Lowest level of a polyomino of 15 squares with free, repulsive and attractive walls

· · · · A ·
· · B C D ·
· · E F G ·
· H I J K L
M N O · · ·

In the union of these 15 unit squares, a particle has the energy ∫|∇ψ|² + ∮αψ², so that ∂ψ/∂n + αψ = 0 on the boundary. Here α = −0.5 along the left of A; α = 3 along the bottom of MNO, the top of M and the right of O; and α = 0 (free, or Neumann) on every other wall. Bound the lowest eigenvalue λ, in the continuum, and decide its sign. Which shared edges matter most to the lower bound?

Bounds are rounded outwards (lower ones down, upper ones up). Gaps and losses come from the printed numbers.

A constant ψ gives λ ≤ (3×5 − 0.5×1)/15 = 29/30. Along a straight run of squares, the energy per unit probability is at least the lowest level of an interval with the same length and end coefficients.

direction | runs | length | α at the ends | level ≥
along x | A | 1 | −0.5, 0 | −0.5956
along x | BCD, EFG | 3 | 0, 0 | 0
along x | HIJKL | 5 | 0, 0 | 0
along x | MNO | 3 | 0, 3 | 0.2224
along y | ADGK | 4 | 0, 0 | 0
along y | BEIO | 4 | 0, 3 | 0.1314
along y | CFJ | 3 | 0, 0 | 0
along y | HN | 2 | 0, 3 | 0.4553
along y | L | 1 | 0, 0 | 0
along y | M | 1 | 3, 3 | 3.9064

No square's two runs are cheaper than A's, so slicing gives λ ≥ −0.5956.

From above, try a piecewise bilinear ψ with these corner values:

 ·  ·  ·  · 19 14  ·
 ·  ·  7  8 12 13  ·
 ·  ·  6  7  8  9  ·
 ·  2  3  5  6  6  6
 0  1  2  2  5  6  6
 0  0  0  0  ·  ·  ·

Summed over A to O, ∫|∇ψ|² = (156 + 12 + 84 + 102 + 52 + 30 + 40 + 12 + 34 + 52 + 4 + 0 + 4 + 16 + 24)/6 = 311/3 and ∫ψ² = (7638 + 1770 + 2796 + 4020 + 1018 + 1536 + 1912 + 150 + 340 + 754 + 1192 + 1296 + 4 + 28 + 48)/36 = 12251/18. The integral of ψ² is 733/3 where α = −0.5 and 5/3 where α = 3. So λ ≤ −243/12251 ≤ −0.01983.

Hersch's method gives each shared edge its own number p, and adds p∫ψ² over that edge to the energy on one side and −p∫ψ² on the other, which changes nothing in total. Each square then separates into intervals with these Robin coefficients at their ends (α at walls), and λ is at least the lowest square's level. The table gives each interval's two coefficients and its ground state, with rounded constants and coordinates measured within the square, and adds up the exact levels, each rounded down.

square | x ends: ground state | y ends: ground state | level ≥
A | (−0.5, 0): cosh(0.772(1−x)) | (0.62, 0): cos(0.715(1−y)) | −0.5956 + 0.5106 = −0.0850
B | (0, −0.24): cosh(0.510x) | (0.19, 0): cos(0.423(1−y)) | −0.2605 + 0.1785 = −0.0820
C | (0.24, −0.48): cosh(0.621x + 0.41) | (0.33, 0): cos(0.545(1−y)) | −0.3853 + 0.2966 = −0.0887
D | (0.48, 0): cos(0.642(1−x)) | (0.41, −0.62): cosh(0.706y + 0.66) | 0.4121 − 0.4980 = −0.0859
E | (0, −0.27): cosh(0.544x) | (0.53, −0.19): cos(0.463y − 0.85) | −0.2962 + 0.2146 = −0.0816
F | (0.27, −0.18): cos(0.200x − 0.93) | (0.31, −0.33): cosh(0.351y + 1.4) | 0.0401 − 0.1232 = −0.0831
G | (0.18, 0): cos(0.412(1−x)) | (0.28, −0.41): cosh(0.506y + 0.62) | 0.1697 − 0.2557 = −0.0860
H | (0, −0.65): cosh(0.905x) | (0.99, 0): cos(0.857(1−y)) | −0.8184 + 0.7347 = −0.0837
I | (0.65, −0.53): sinh(0.465x + 0.90) | (1.49, −0.53): sin(0.359y + 0.24) | −0.2160 + 0.1287 = −0.0873
J | (0.53, −0.15): cos(0.516x − 0.80) | (0, −0.31): cosh(0.587y) | 0.2661 − 0.3449 = −0.0788
K | (0.15, 0.08): cos(0.474x − 0.31) | (0, −0.28): cosh(0.555y) | 0.2245 − 0.3082 = −0.0837
L | (−0.08, 0): cosh(0.287(1−x)) | (0, 0): 1 | −0.0822
M | (0, −1.92): cosh(1.99x) | (3, 3): sin(1.98y + 0.58) | −3.9710 + 3.9064 = −0.0646
N | (1.92, −0.39): sin(0.715x + 0.36) | (3, −0.99): sinh(0.764y + 0.26) | 0.5111 − 0.5835 = −0.0724
O | (0.39, 3): sin(1.40(1−x) + 0.44) | (3, −1.49): sinh(1.43y + 0.52) | 1.9712 − 2.0474 = −0.0762

Hence λ ≥ −0.0887, set by C. Subdividing tightens this. Each row below uses the optimal p on its grid for the lower bound, and Rayleigh–Ritz with piecewise biquadratic functions for the upper one. The best trial state's kinetic energy is 0.191. Graded parts grow as 1:3:5:… from both ends.

parts per side | numbers p | functions | lower | upper | gap/kinetic energy | time
1 | 19 | 83 | −0.0848 | −0.0568 | 15% | 8 ms
2 equal | 98 | 285 | −0.0730 | −0.0605 | 6.5% | 20 ms
4 graded | 436 | 1049 | −0.0660 | −0.0625 | 1.8% | 40 ms
8 graded | 1832 | 4017 | −0.06385 | −0.06294 | 0.48% | 0.2 s
16 graded | 7504 | 15713 | −0.06324 | −0.06300 | 0.13% | 0.8 s

The attraction pulls λ below zero, which the bilinear trial state is the first to prove.

The undivided squares give −0.0848 with optimal p. Here one edge at a time is held at p = 0, a plain Neumann cut, and the others are re-optimized.

edge | size of its best p | λ ≥ | loss
A–D | 0.62 | −0.5956 | 0.5108
C–D | 0.48 | −0.1490 | 0.0642
D–G | 0.41 | −0.1217 | 0.0369
I–O | 1.49 | −0.0959 | 0.0111
E–I | 0.53 | −0.0953 | 0.0105
C–F | 0.33 | −0.0950 | 0.0102
I–J | 0.53 | −0.0938 | 0.0090
G–K | 0.28 | −0.0933 | 0.0085
B–C | 0.25 | −0.0930 | 0.0082
F–J | 0.31 | −0.0895 | 0.0047
H–I | 0.65 | −0.0894 | 0.0046
B–E | 0.20 | −0.0885 | 0.0037
E–F | 0.26 | −0.0885 | 0.0037
K–L | 0.08 | −0.0884 | 0.0036

No other edge costs more than the last row. The largest p, 1.93 at M–N, isn't the most needed: its two squares hold <0.1% of the best trial state, and those of A–D hold 55%.